The order of levels in a Mie (4, 3) potential in three dimensions

A particle in three dimensions has H = −∇² + V with V = 100/r⁴ − 400/(3r³) (ħ²/2m = 1). Let E(n, ℓ) be the level with n radial nodes and angular momentum ℓ ≥ 0. Place E(1, 2) among the nodeless levels E(0, ℓ).

Bounds are rounded outwards (lower ones down, upper ones up). Percentages come from the rounded numbers as printed.

Sector ℓ = 2. Writing ψ = r²Yf(r), with Y a spherical harmonic, makes f a radial function in 7 dimensions, with ∇²f = f″ + 6f′/r and weight r⁶. Let ξ = P exp(−∫W dr) have one node. States that vanish at ξ's node form a subspace of codimension one, on which Barta's argument works on each side, so E(1, 2) ≥ inf U with U = Hξ/ξ = V + div W − W² + (2WP′ − ∇²P)/P and div W = W′ + 6W/r. W is chosen to cancel the pole, and primes mean d/dr. Take P = r − 4/3 and W = 31/(3r) − 88/(9r²). Then
  2WP′ − ∇²P = 44/(3r) − 176/(9r²) = (44/(3r²))(r − 4/3)
  V + div W − W² = −496/(9r²) + 800/(27r³) + 356/(81r⁴)
  U = −364/(9r²) + 800/(27r³) + 356/(81r⁴)
  r⁴(U + 6176/675) = 6176r⁴/675 − 364r²/9 + 800r/27 + 356/81 = (r − 5/4)²(6176r²/675 + 3088r/135 + 22/9) + 373/648 ≥ 0
so E(1, 2) ≥ −6176/675 > −9.15.

Take φ = r⁶ e^(−6r) and the orthogonal χ = (r − 19/12)φ. Matrix elements are taken as (g, Hh) = ∫(g′h′ + Vgh). Averaging over the normalized φ², ⟨rⁿ⁺¹⟩/⟨rⁿ⟩ = (n + 19)/12, so ⟨1/r⁴⟩ = 24/85, ⟨1/r³⟩ = 6/17, ⟨1/r²⟩ = 8/17, ⟨1/r⟩ = 2/3, ⟨r⟩ = 19/12 and ⟨r²⟩ = 95/36. Then
  (φ, Hφ) = ⟨36 − 72/r + 36/r² − 400/(3r³) + 100/r⁴⟩ = 36 − 48 + 288/17 − 800/17 + 480/17 = −236/17
  (φ, Hχ) = ⟨36r − 135 + 156/r − 571/(3r²) + 2800/(9r³) − 475/(3r⁴)⟩ = 57 − 135 + 104 − 4568/51 + 5600/51 − 760/17 = 26/17
  (χ, Hχ) = ⟨36r² − 198r + 1545/4 − 2681/(6r) + 22049/(36r²) − 17575/(27r³) + 9025/(36r⁴)⟩ = 95 − 627/2 + 1545/4 − 2681/9 + 2594/9 − 35150/153 + 3610/51 = −533/612
  ‖χ‖² = ⟨r² − 19r/6 + 361/144⟩ = 95/36 − 361/72 + 361/144 = 19/144
The Ritz values solve (E + 236/17)(E + 2132/323) = 97344/5491, so E(0, 2) ≤ −3308/323 − √((1176/323)² + 97344/5491) < −15.80 and E(1, 2) ≤ −3308/323 + √((1176/323)² + 97344/5491) < −4.67.

Sector ℓ = 3, where ψ = r³f(r) times a harmonic and the weight is r⁸. Take f = φ = r⁹ e^(−10r), so that f′/φ = 9/r − 10. Averaging over the normalized φ², ⟨rⁿ⁺¹⟩/⟨rⁿ⟩ = (n + 27)/20, so ⟨1/r⁴⟩ = 400/897, ⟨1/r³⟩ = 20/39, ⟨1/r²⟩ = 8/13 and ⟨1/r⟩ = 10/13. Then
  kinetic = ⟨100 − 180/r + 81/r²⟩ = 100 − 1800/13 + 648/13 = 148/13
  potential = ⟨−400/(3r³) + 100/r⁴⟩ = −8000/117 + 40000/897 = −64000/2691
and E(0, 3) ≤ 148/13 − 64000/2691 = −33364/2691 < −12.39.

Sector ℓ = 5, where ψ = r⁵f(r) times a harmonic and the weight is r¹². Here H ≥ inf U with U = V + div W − W² and div W = W′ + 12W/r. For W = 13/r − 10/r²,
  div W = 143/r² − 100/r³ and W² = 169/r² − 260/r³ + 100/r⁴
  U = 80/(3r³) − 26/r²
  r³(U + 11/3) = 11r³/3 − 26r + 80/3 = (r − 3/2)²(11r/3 + 13/8) + (75/8)(r − 47/30)² ≥ 0
so E(0, 5) ≥ −11/3 > −3.67.

So E(0, 3) < E(1, 2) < E(0, 5), with −9.15 ≤ E(1, 2) ≤ −4.67, a width of 39% of its numerical height above E(0, 2). These bounds don't place E(0, 4). Numerically (uncertified), E(1, 2) ≈ −5.232, E(0, 2) ≈ −16.683, E(0, 3) ≈ −12.623, E(0, 4) ≈ −7.809 and E(0, 5) ≈ −2.856.